Raising a lower bound with batches of operators: 8 electrons in 6 orbitals of BS⁺ at 2.65 Å

BS⁺, with its nuclei 2.65 Å apart along z. We keep 8 electrons in 6 localized ROHF/cc-pVDZ orbitals of the triplet, and freeze the other 12. Filled in the mean field: 1 = s(S), 2 = s(B), 3 = px(S). Half filled: 4 = σ(B–S), 5 = py(S). Empty: 6 = σ*(B–S).

Let a_p and b_p remove an up and a down electron from orbital p, and E_pq = a_p†a_q + b_p†b_q. Then H = Σ h_pq E_pq + ½ Σ (pq|rs) (E_pq E_rs − δ_qr E_ps) is defined by these rounded integrals, with h_pq = h_qp and (pq|rs) = (qp|rs) = (rs|pq). Any others are set to zero. That can drop small repulsion integrals, apart from their mean field, which we add to h. With that and the rounding, this H is only a model of the active space. Energies are in millihartree.
h11 = −3717, h22 = −2583, h33 = −3114, h44 = −3107, h55 = −3149, h66 = −2435, h12 = −61, h14 = −51, h16 = 141, h24 = −198, h26 = −182, h46 = 235
(11|11) = 526, (11|22) = 208, (11|33) = 473, (11|44) = 450, (11|55) = 483, (11|66) = 254, (22|22) = 490, (22|33) = 200, (22|44) = 244, (22|55) = 198, (22|66) = 447, (33|33) = 467, (33|44) = 397, (33|55) = 423, (33|66) = 236, (44|44) = 430, (44|55) = 404, (44|66) = 280, (55|55) = 485, (55|66) = 236, (66|66) = 445
(12|12) = 3, (13|13) = 102, (14|14) = 97, (15|15) = 105, (16|16) = 19, (23|23) = 2, (24|24) = 25, (26|26) = 86, (34|34) = 24, (35|35) = 26, (36|36) = 5, (45|45) = 24, (46|46) = 60, (56|56) = 5
(11|12) = 5, (11|14) = −4, (11|16) = −38, (11|24) = 47, (11|26) = 26, (11|46) = −93, (22|14) = 46, (22|16) = 8, (22|24) = −33, (22|26) = 19, (22|46) = 82, (33|12) = 3, (33|14) = −8, (33|16) = −32, (33|24) = 39, (33|26) = 24, (33|46) = −75, (44|12) = 5, (44|14) = −9, (44|16) = −19, (44|24) = 37, (44|26) = 23, (44|46) = −68, (55|12) = 3, (55|14) = −10, (55|16) = −32, (55|24) = 40, (55|26) = 24, (55|46) = −78, (66|12) = 3, (66|14) = 43, (66|16) = 2, (66|24) = −18, (66|26) = 21, (66|46) = 63
(12|14) = 13, (12|16) = −4, (12|24) = 6, (12|26) = 10, (13|34) = −4, (13|36) = −10, (14|16) = −31, (14|24) = 3, (14|26) = 12, (14|46) = 19, (15|45) = −6, (15|56) = −11, (16|24) = −7, (16|26) = −3, (16|46) = 13, (23|34) = 4, (24|26) = 33, (24|46) = −25, (25|45) = 4, (26|46) = −8, (34|36) = −8, (45|56) = −8

E₀ is the lowest energy of this finite-basis H for 8 electrons with total spin 1. ⟨H⟩ is linear in the moments γ_pq = ⟨E_pq⟩ and Γ(pq|rs) = ⟨E_pq E_rs⟩ − δ_qr γ_ps, the spin-free one- and two-electron reduced density matrices (RDMs). As H is real, we can take the state to be real, with γ_pq = γ_qp and Γ(pq|rs) = Γ(rs|pq) = Γ(qp|sr). Minimizing ⟨H⟩ over all values of the moments that meet a chosen set of necessary conditions is a semidefinite program, and gives a lower bound (the variational 2-RDM method, or bootstrap).

Our operators are the excitations E_pq, the triplet excitations M_pq = √6 b_p†a_q, the singlet pairs S_pq = b_q a_p + b_p a_q, the triplet pairs T_pq = √6 a_q a_p, the hole pairs S† and T†, and c_p = √2 a_p and c†. The square roots only clear fractions. Averaging a state over all directions of its spin leaves γ and Γ unchanged, so we always do so, for trial states too. Then γ and Γ determine the averages of our operators' products.

The N-representability conditions that we impose are:
- Sum rules, two for the number of electrons and one for the total spin: Σ γ_pp = 8, Σ_r Γ(pq|rr) = 7γ_pq and Σ Γ(pq|qp) = −20.
- Box bounds: 0 ≤ γ_pp ≤ 2, 0 ≤ Γ(pp|qq) ≤ 4, and any other γ is within ±1 and Γ within ±2.
- ⟨A†A⟩ ≥ 0 for each single operator A above.
- The square O†O has ⟨O†O⟩ ≥ 0 for every real combination O of the operators in a chosen basis, so that their moment matrix ⟨A†B⟩ is positive semidefinite. It has a block for each type of operator, and the constant 1 counts as type E. Complete blocks give the P (S, T), Q (S†, T†) and G (E, M) conditions.

This H is small enough to diagonalize, so we do that first. To make a trial state, we take the main kets of the exact lowest state, and optimize and round their amplitudes. This trial state, which we don't normalize, gives an upper bound. In its kets, pq creates the singlet pair a_p†b_q† + a_q†b_p†, pp creates a_p†b_p†, and a lone p creates a_p†.
ψ = 50|11 22 44 3 5⟩ − 6|11 44 66 3 5⟩ − 5|11 22 66 3 5⟩ − 4|11 22 56 3 4⟩ + 2|11 22 35 4 6⟩ − 2|11 24 66 3 5⟩ − |11 44 56 2 3⟩ + |14 22 66 3 5⟩ + |22 44 56 1 3⟩
Its energy is U ≈ −15843.242, and its correlation energy, counted from its first ket, is 20. The orbitals hold 2.00, 1.97, 1.00, 1.97, 1.00 and 0.07 electrons, each rounded separately. By the gap we mean U minus the lower bound, and by a gain or loss a rise or fall of the lower bound. We also solve with complete blocks beforehand, and use that bound and E₀ to judge our progress and decide when to stop.

We start from the 89 operators that come nearest to annihilating ψ, and add 8 by a quick search that, after each solve, takes the candidate with the highest estimated gain per operator. That gives this basis:
Complete blocks: S†
Block E: all but the constant, E11, E31, E32, E33, E34, E51, E52, E54, E61, E62 and E64
Block M: all but M31, M32, M33, M34, M35, M51, M52, M53, M54, M55, M61, M62, M63, M64 and M65
Block S: S16, S26, S33, S35, S36, S46, S55, S56, S66
Block T: T16, T26, T36, T46, T56
Block T†: all but T35†, T36† and T56†
Block c: c6
Block c†: c1†, c2†, c4†
The bound is then −15949.2.

For a large molecule, one solve for each operator is too slow, so here we add batches of up to 6. A candidate is an operator or small group that would give its block a negative eigenvalue at the minimizer, and its square is that of the lowest eigenvector. In each round we shortlist up to 80 candidates, by cheap estimates that use ψ. Choices are made before rounding, and ties or very near ties are broken arbitrarily. Gains, losses and computed bounds follow from the rounded gaps, so a very small gain or loss shows as zero. Moments, matrix entries, weights and other diagnostics are each rounded from unrounded values, so they can disagree in the last digits, or show as zero when small. Numbers are computed in floating point unless they are called proved. Proved bounds are rounded outwards, and the windows between them come from the printed numbers, as do percentages. By the minimizer we mean the optimal moments, taken near their analytic centre if they aren't unique.

If a square averages to −v at the minimizer, forcing it up to zero should raise the bound by about kv²/2, where k is its stiffness. A new operator often gains more than that, since it allows other squares too. One extra solve gives the stiffness of every square: 1/k = gᵀ(∇²Φ)⁻¹g, where g is the gradient of that average with respect to the independent moments, and Φ = −μ Σ log det is the interior-point solver's barrier, summed over the blocks and scalar inequalities, at the central path's point with μ = gap/200.

Candidates can overlap, if they push the minimizer the same way. With C_ij = g_iᵀ(∇²Φ)⁻¹g_j, the overlap of two is C_ij/√(C_ii C_jj), and a batch's joint estimate is the maximum of w·v − wᵀCw/2 over weights w ≥ 0. We fill batches in several ways: by violation per operator, by estimate per operator, by whatever adds most to the joint estimate per operator, and by estimate within each of the two most promising blocks, if that gives a full batch that is new. To offset the factors √6, we divide the violations in blocks M, T and T† by 3 before comparing them. We then solve again for each batch and keep the best. The gains of single candidates and pairs are shown only for comparison, and the pairs are mostly those with the lowest and highest overlaps.

Round 1. The gap is 106.0.
The off-diagonal moments that lower the minimizer's energy most, relative to ψ, are Γ(33|46) = 0.76 (0.07 in ψ; coefficient −150 in ⟨H⟩, counting every term with this moment), Γ(15|51) = −1.60 (−1.00 in ψ; coefficient 105 in ⟨H⟩), γ24 = 0.15 (0.02 in ψ; coefficient −396 in ⟨H⟩) and Γ(22|46) = −0.15 (0.14 in ψ; coefficient 164 in ⟨H⟩).
The candidates in any of the batches:
add | lowest eigenvector of the enlarged matrix | eigenvalue −v | eigenvector's square in ψ | k | kv²/2 | gain
1 | 0.4 E22 + 0.4 E66 + 0.3 E46 − 0.6 + … | −0.19 | 0.028 | 5900 | 106 | 75.2
E11 | 0.5 E11 − 0.5 E22 − 0.5 E66 − 0.4 E46 + … | −0.30 | 0.018 | 1300 | 59 | 55.9
E31 | E36 + 0.04 E31 + … | −0.0015 | 0.045 | 55 | <0.1 | 0.0
E33 | 0.7 E33 − 0.4 E66 − 0.4 E22 − 0.4 E46 + … | −1.2 | 0.01 | 110 | 79 | 75.4
E34 | 0.9 E36 + 0.4 E34 + … | −0.18 | 0.26 | 78 | 1.3 | 2.1
E54 | 0.7 E54 − 0.7 E56 + 0.05 E45 + … | −0.42 | 0.39 | 76 | 6.7 | 7.5
E64 | 0.6 E46 + 0.4 E64 − 0.4 E24 − 0.4 E44 + … | −0.34 | 0.28 | 180 | 10 | 15.5
M32 | 0.9 M36 + 0.3 M32 + … | −0.24 | 0.39 | 17 | 0.5 | 0.8
M33 | 0.5 M66 + 0.4 M12 − 0.4 M16 + 0.05 M33 + … | −0.0039 | 0.030 | 54 | <0.1 | 0.0
S11 | 0.7 S46 + 0.7 S66 + 0.06 S16 − 0.014 S11 + … | −0.00081 | 0.054 | 7400 | <0.1 | 0.1
S12 | 0.7 S46 + 0.7 S66 + 0.05 S16 − 0.04 S12 + … | −0.0025 | 0.057 | 6000 | <0.1 | 0.2
S14 | 0.7 S46 + 0.7 S66 + 0.05 S16 + 0.04 S14 + … | −0.0022 | 0.054 | 6800 | <0.1 | 0.2
S22 | 0.7 S66 + 0.7 S46 + 0.1 S26 + 0.1 S22 + … | −0.029 | 0.045 | 1500 | 0.6 | 1.6
S24 | 0.7 S46 + 0.7 S66 − 0.1 S26 − 0.1 S24 + … | −0.012 | 0.053 | 1000 | 0.1 | 0.2
S44 | 0.8 S66 + 0.4 S44 + 0.4 S46 + 0.08 S26 + … | −0.31 | 0.44 | 80 | 3.8 | 8.4
Some pairs of them:
one | other | overlap | gain from both
1 | E31 | −0.57 | 75.3
S11 | S12 | 0.90 | 0.2
S11 | S14 | 0.95 | 0.2
S14 | S44 | 0.23 | 8.5
The batches:
filled by | candidates | sum of estimates | joint estimate | gain
most violated | E33; E54; E64; S44; E11; 1 | 264.5 | 124 | 90.9
highest estimates | 1; E33; E11; E64; E54; S44 | 264.5 | 124 | 90.9
best joint estimate | 1; E31; M32; S44; E33; M33 | 189.3 | 178 | 84.8
block E only | 1; E33; E11; E64; E54; E34 | 262.0 | 142 | 91.0
block S only | S44; S22; S24; S12; S14; S11 | 4.5 | 3.8 | 9.6
We keep the constant, E11, E33, E34, E54 and E64.

The dual solution is a certificate: it writes ⟨H⟩ as the bound plus nonnegative terms, such as weighted squares. A term's slack is its value in ψ, so the slacks add up to the gap and show where the bound, or ψ, falls short. In a tight certificate, an operator's square can therefore have a large weight only if the operator nearly annihilates ψ. A certificate's split into squares isn't unique, so squares that we quote in different places can come from different splits.

Round 2. The gap is 14.97.
Slack in each block or other part of the certificate, leaving out any that rounds to zero: E 9.1, M 0.5, S 0.1, S† 5.0, T† 0.3.
The candidates in any of the batches:
add | eigenvector | −v | in ψ | k | kv²/2 | gain
E31 | E36 − 0.2 E34 − 0.08 E31 + … | −0.0054 | 0.036 | 2200 | 0.03 | 0.11
E32 | E36 − 0.2 E34 + 0.09 E32 + … | −0.0066 | 0.037 | 690 | 0.02 | 0.07
E51 | E56 − 0.2 E54 − 0.08 E51 − 0.04 E45 + … | −0.0059 | 0.039 | 2400 | 0.04 | 0.12
E62 | 0.8 E26 − 0.4 E46 − 0.2 E33 + 0.2 E62 + … | −0.042 | 0.016 | 380 | 0.34 | 1.13
M33 | 0.7 M16 + 0.5 M14 + 0.3 M26 + 0.05 M33 + … | −0.0052 | 0.016 | 540 | 0.01 | 0.12
M55 | 0.8 M16 − 0.4 M22 + 0.3 M14 + 0.04 M55 + … | −0.0041 | 0.0063 | 2500 | 0.02 | 0.14
M61 | 0.7 M16 − 0.4 M24 − 0.3 M12 + 0.007 M61 + … | −0.00024 | 0.0071 | 2300 | <0.01 | 0.01
M62 | 0.8 M26 + 0.3 M44 − 0.3 M24 − 0.1 M62 + … | −0.042 | 0.014 | 370 | 0.33 | 0.89
M64 | M46 − 0.2 M64 + 0.1 M16 + 0.07 M66 + … | −0.15 | 0.12 | 61 | 0.69 | 1.33
M65 | M15 + 0.08 M25 − 0.08 M45 + 0.024 M65 | −0.0010 | 0.0011 | 3200 | <0.01 | 0.01
S22 | 0.9 S66 + 0.2 S46 − 0.2 S26 + 0.1 S22 + … | −0.063 | 0.044 | 350 | 0.69 | 0.95
S44 | S66 + 0.2 S44 − 0.08 S26 − 0.07 S46 + … | −0.16 | 0.13 | 87 | 1.1 | 1.41
Some pairs of them:
one | other | overlap | gain from both
E31 | M55 | 0.11 | 0.24
E32 | M33 | −0.21 | 0.24
M64 | S44 | 0.58 | 1.89
S22 | S44 | 0.69 | 4.08
The batches:
filled by | candidates | sum of estimates | joint estimate | gain
most violated | S44; S22; M64; E62; M62; E32 | 3.17 | 1.6 | 5.03
highest estimates | S44; S22; M64; E62; M62; E51 | 3.19 | 1.6 | 5.19
best joint estimate | S44; E62; E31; E51; M62; M64 | 2.53 | 1.7 | 3.73
block M only | M64; M62; M55; M33; M65; M61 | 1.05 | 0.89 | 3.30
We keep E51, E62, M62, M64, S22 and S44.

Round 3. The gap is 9.78.
Slack by part: E 4.6, M 0.7, S 1.1, S† 3.2, T† 0.2.
The candidates in any of the batches:
add | eigenvector | −v | in ψ | k | kv²/2 | gain
E31 | E36 − 0.2 E34 − 0.1 E31 + 0.03 E23 + … | −0.0090 | 0.040 | 2400 | 0.10 | 0.16
E32 | E36 − 0.2 E34 + 0.08 E32 + 0.03 E23 + … | −0.0062 | 0.038 | 1000 | 0.02 | 0.06
M33 | 0.7 M46 + 0.5 M16 − 0.3 M26 + 0.1 M33 + … | −0.027 | 0.035 | 290 | 0.11 | 0.36
M33, M55, M61 | 0.8 M46 + 0.5 M16 − 0.3 M26 + 0.2 M24 + … | −0.044 | 0.034 | 280 | 0.27 | 0.90
M55 | 0.8 M46 + 0.5 M16 − 0.2 M26 + 0.1 M55 + … | −0.024 | 0.029 | 280 | 0.08 | 0.34
S14 | 0.9 S66 − 0.2 S26 + 0.2 S46 + 0.04 S14 + … | −0.0030 | 0.028 | 8000 | 0.04 | 0.11
S24 | S66 + 0.2 S44 + 0.1 S22 − 0.1 S24 + … | −0.020 | 0.027 | 1400 | 0.28 | 0.65
T56† | T15† + 0.1 T25† − 0.04 T56† + … | −0.0040 | 0.0029 | 5800 | 0.05 | 0.17
Some pairs of them:
one | other | overlap | gain from both
E32 | S24 | −0.03 | 0.73
M33 | M55 | 0.80 | 0.72
M33, M55, M61 | S24 | 0.49 | 1.26
M55 | S24 | 0.47 | 0.86
The batches:
filled by | candidates | sum of estimates | joint estimate | gain
most violated | S24; M33; E31; M55; E32; S14 | 0.63 | 0.37 | 1.38
highest estimates | S24; M33; E31; M55; T56†; S14 | 0.66 | 0.39 | 1.32
best joint estimate | S24; E31; T56†; M33, M55, M61 | 0.70 | 0.45 | 1.32
We keep E31, E32, M33, M55, S14 and S24.

With 18 operators added, the bound is −15851.64 and the gap is 8.40. We stop here, because little is left to gain in this way.

To judge what completing one block would gain, we can add up kv²/2 over the negative eigenvectors that it would have at the last minimizer:
block | lowest eigenvalue | Σ kv²/2 | gain
E | −0.0038 | 0.03 | 0.14
M | −0.0030 | 0.01 | 0.13
S | −0.0037 | 0.04 | 0.16
T | 0.027 | 0 | 0.00
T† | −0.0010 | 0.01 | 0.03
Completing every block, which gives all of P, Q and G, would leave a gap of 8.03. Adding the T1 and T2 conditions as well, ⟨O†O + OO†⟩ ≥ 0 for every cubic O, would leave 1.434.

The sum-of-squares certificate for the conditions that we chose, rounded to rational numbers and verified in exact arithmetic, proves E₀ ≥ −15851.65. These are some of its main squares:
weight | operator | slack
129 | S26† + 0.38 S24† − 0.13 S22† + 0.06 S16† + … | 0.02
117 | E66 + 0.95 E22 + 0.75 E46 − 3.24 + … | 2.2
71 | S22† + 0.21 S46† + 0.18 S66† + 0.11 S12† + … | 0.5
49 | S66 − 0.22 S26 + 0.21 S46 + 0.14 S22 + … | 0.8
18 | E56 − 0.25 E54 + 0.19 E15 − 0.14 E45 + … | 0.8
18 | E36 − 0.23 E34 − 0.2 E13 − 0.06 E31 + … | 0.7
Since S26† puts an electron into the nearly full s(B), it nearly annihilates ψ, and its square averages to only 0.0004 there.
To see why S22† and S66† go together, note that S22†|11 44 66 3 5⟩ = S66†|11 22 44 3 5⟩. These kets have amplitudes −6 and 50 in ψ, so they cancel in S22† + 0.12 S66†. Its square averages to 0 in ψ, against 0.055 for S22† alone.
Note that S66|11 44 66 3 5⟩ = S22|11 22 44 3 5⟩. These kets have amplitudes −6 and 50 in ψ, so they cancel in S66 + 0.12 S22. Its square averages to 0.055 in ψ, against 0.11 for S66 alone.

With the trial state, we have proved −15851.65 ≤ E₀ ≤ −15843.24, a window of 8.41, or 42% of ψ's correlation energy. Our earlier diagonalization gave E₀ ≈ −15844.25, so the lower bound is off by 7.40 and the upper by 1.01.